Building the Kantorovich potential of three electrons on 9 sites of a simple cubic lattice

A finite lattice model has three electrons, at most one per site. The sites are A (1,0,0), B (0,1,0), C (1,1,0), D (0,0,1), E (1,0,1), F (0,1,1), G (1,1,1), H (0,0,2), J (0,1,2). The Coulomb pair energy 36/r is rounded to w = 36, 25, 21, 18, 16, 15 at squared distances r² = 1, 2, 3, 4, 5, 6. The mean occupations are ρ = A 0.5, B 0.3, C 0.4, D 0.1, E 0.4, F 0.5, G 0.5, H 0.1, J 0.2. A plan is a mixture of configurations (lists of occupied sites) with these means, and V is the least mean repulsion of any plan. No quantum state with these occupations has less.

The pair energies are
   B  C  D  E  F  G  H  J
A 25 36 25 36 21 25 16 15
B    36 25 21 36 25 16 18
C       21 25 25 36 15 16
D          36 36 25 36 25
E             25 36 25 21
F                36 25 36
G                   21 25
H                      36

Given any potential u on the sites, call a configuration's repulsion minus its sum of u its net energy. If c is the lowest of the 84 net energies, averaging gives V ≥ c + Σ u_i ρ_i. Start from the Fermi–Amaldi potential, 2/3 of Σ_{j≠i} w_ij ρ_j, rounded: u = A 44, B 49, C 51, D 55, E 50, F 48, G 51, H 42, J 43. The lowest is CDJ, with c = 62 − 51 − 55 − 43 = −87, so V ≥ −87 + 144.9 = 57.9.

If every lowest configuration has at most k electrons in a set S, but ρ(S) > k, raising u on S by δ gains δ(ρ(S) − k), until a fuller configuration ties. Each step scans many sets for an S with a large gain. It lists the configurations that are lowest, then one that ties with them soonest and its present net energy. A site written twice counts double, and is raised by 2δ.
1. S = ACFG has ρ = 1.9 but gets 1 from CDJ. CFH has 2 there, at 65 − 51 − 48 − 42 = −76, so δ = 11. Now u = (55, 49, 62, 55, 50, 59, 62, 42, 43), c = −98, V ≥ 67.8.
2. S = B has ρ = 0.3 but gets none from CDJ, CFH. ABG has 1 there, at 75 − 55 − 49 − 62 = −91, so δ = 7. Now u = (55, 56, 62, 55, 50, 59, 62, 42, 43), c = −98, V ≥ 69.9.
3. S = AEFJ has ρ = 1.6 but gets at most 1 from ABG, BDG, BGH, CDJ, CFH. ABJ has 2 there, at 58 − 55 − 56 − 43 = −96, so δ = 2. Now u = (57, 56, 62, 55, 52, 61, 62, 42, 45), c = −100, V ≥ 71.1.
4. S = ADEFGHJ has ρ = 2.3 but gets 2 from ABG, ABJ, CDJ, CEF, CFH. ADG has 3 there, at 75 − 57 − 55 − 62 = −99, so δ = 1. Now u = (58, 56, 62, 56, 53, 62, 63, 43, 46), c = −102, V ≥ 71.4.
5. S = BDEFGHJ has ρ = 2.1 but gets 2 from ABG, ABJ, ADG, AGH, AGJ, CDJ, CEF, CFH. BDG has 3 there, at 75 − 56 − 56 − 63 = −100, so δ = 2. Now u = (58, 58, 62, 58, 55, 64, 65, 45, 48), c = −106, V ≥ 71.6.
6. S = ABDEFFGHJ has ρ = 3.1 but gets at most 3 from ABG, ABJ, ADG, AGH, AGJ, BDG, BGH, CDJ, CEF, CFH. AFG has 4 there, at 82 − 58 − 64 − 65 = −105, so δ = 1. Now u = (59, 59, 62, 59, 56, 66, 66, 46, 49), c = −109, V ≥ 71.7.

The lowest configurations can now be mixed into ρ, and such a plan attains the bound:
probability | configuration | repulsion | sum of u
0.4 | CEF | 25 + 25 + 25 = 75 | 184
0.1 | ABG | 25 + 25 + 25 = 75 | 184
0.1 | ABJ | 25 + 15 + 18 = 58 | 167
0.1 | AFG | 21 + 25 + 36 = 82 | 191
0.1 | AGH | 25 + 16 + 21 = 62 | 171
0.1 | AGJ | 25 + 15 + 25 = 65 | 174
0.1 | BDG | 25 + 25 + 25 = 75 | 184
Hence V = 0.4·75 + 0.1·75 + 0.1·58 + 0.1·82 + 0.1·62 + 0.1·65 + 0.1·75 = 71.7, which is 37.07 below the mean field, Σ_{i<j} w_ij ρ_i ρ_j = 108.77. Relative to that 37.07, the gap was 37% initially, 11% after step 1, 1.6% after step 3 and 0.27% after step 5.

A state with this density exceeds V by its mean net energy above c. The next configurations are CDJ (1 above), ABH (2 above), BGJ (3 above), ACF (4 above), CDF (4 above) and CDG (4 above), which ties with one other. So any state with this density, quantum or classical, whose repulsion is at most 71.8 has at least 90% of its probability on the eleven lowest ones.